Glauber dynamics of a lattice gas on the triangular lattice

Every site of the triangular lattice (each site has 6 neighbours) has a particle (●) or none (○). A configuration's weight has a factor 1/2 per bond with both ends occupied. At rate 1 each site is redrawn given the rest. Bound the generator's least nonzero decay rate Δ, for all large periodic systems whose sides are multiples of 6 cells.

All bounds and ranges are rounded outwards (lower limits down, upper ones up). The percentage width comes from the printed bounds.

Dobrushin's bound. A one-site difference between two coupled copies heals at rate 1. It spreads to a neighbour no faster than its influence, the total variation by which it changes that neighbour's law. So Δ ≥ 1 − Σ influence. Throughout, outside neighbours are treated as independent, even if shared or adjacent, which only adds cases. A site's law, as one neighbour (the partner) changes, with one row for each value of its odds:
other neighbours | odds ●:○ without the partner | P(●) if the partner is ●, ○ | influence
●●●●● | 1:32 | 1/65, 1/33 | 32/2145
●●●●○ | 1:16 | 1/33, 1/17 | 16/561
●●●○○ | 1:8 | 1/17, 1/9 | 8/153
●●○○○ | 1:4 | 1/9, 1/5 | 4/45
●○○○○ | 1:2 | 1/5, 1/3 | 2/15
○○○○○ | 1:1 | 1/3, 1/2 | 1/6
Here 1 − (6·1/6) is 0, so it fails.

Pairs. Minus the generator is a sum H of projectors hₓ = 1 − (conditional average over site x), which commute unless adjacent, so H² ≥ H + Σ{h,h′} over bonds. Also {h,h′} ≥ −c(h + h′), with c the two sites' maximal correlation given the rest. The largest distinct values:
their odds without each other | joint weights | c²
1:1, 1:1 | [[1,2], [2,2]] | 2²/(3·4·3·4) = 1/36
So the largest c equals the largest influence, and this gains nothing on Dobrushin.

The coefficient of h may depend on the other sites, which h leaves alone. An exact check shows {h,h′} + ah + a′h′ ≥ 0 with these a, listed by the site's odds without its partner, for partner ●, ○:
1:32 → 0.122, 0.014; 1:16 → 0.148, 0.025; 1:8 → 0.176, 0.045; 1:4 → 0.207, 0.073; 1:2 → 0.231, 0.105; 1:1 → 0.23, 0.126
Over its bonds, a site's a add up to 6·0.122 = 0.732 amid ●●●●●●; 0.014 + 5·0.148 = 0.754 amid ●●●●●○; 2·0.025 + 4·0.176 = 0.754 amid ●●●●○○; 3·0.045 + 3·0.207 = 0.756 amid ●●●○○○; 4·0.073 + 2·0.231 = 0.754 amid ●●○○○○; 5·0.105 + 0.23 = 0.755 amid ●○○○○○; 6·0.126 = 0.756 amid ○○○○○○. The largest possible sum is 0.756, so Δ ≥ 0.244.

Clusters. A semidefinite program shares the products in H² among the bonds and the connected sets of k sites, so that each set's Σb{h,h′} + Σah is ≥ 0 for every boundary. Then Δ ≥ 1 − Σa, summed over the sets that contain a site.
k | shapes | boundary cases | Δ ≥ (each a constant) | Δ ≥ (each a depends on the neighbours) | unknowns in the latter | seconds
2 | 1 | 21 | none | 0.249 | 12 | 0.03
3 | 2 | 161 | 0.502 | 0.570 | 57 | 0.4
4 | 4 | 1220 | 0.519 | 0.576 | 180 | 17
Without the positive products of non-neighbours, k = 4 gives 0.575.

Upper bound. Δ ≤ ⟨H²⟩/⟨H⟩ for any test function. Take Σεₓuₓ, with u = 1, 0 on ●, ○ and ε having phases in multiples of π/3 whose differences have mean cosine −1/2 (averaging over the pattern's symmetric images gives every such bond that mean). With dₓ = hₓuₓ, the ratio is 1 + 2Σ_bonds Re(ε*ε′)⟨dd′⟩/Σ_sites |ε|²⟨d²⟩. Each average lies between its extremes over all boundary conditions of a surrounding patch:
patch | ⟨d²⟩ | ⟨dd′⟩ | Δ ≤
10 sites (0.02 s) | 0.154 to 0.225 | 0.0173 to 0.0328 | 0.770
14 sites (0.04 s) | 0.156 to 0.209 | 0.0177 to 0.0295 | 0.746
20 sites (0.7 s) | 0.166 to 0.187 | 0.0184 to 0.0249 | 0.705
Per cell, the last is 1 + (−3·0.0184)/(0.187). So 0.576 ≤ Δ ≤ 0.705, a width of 18% of the upper bound.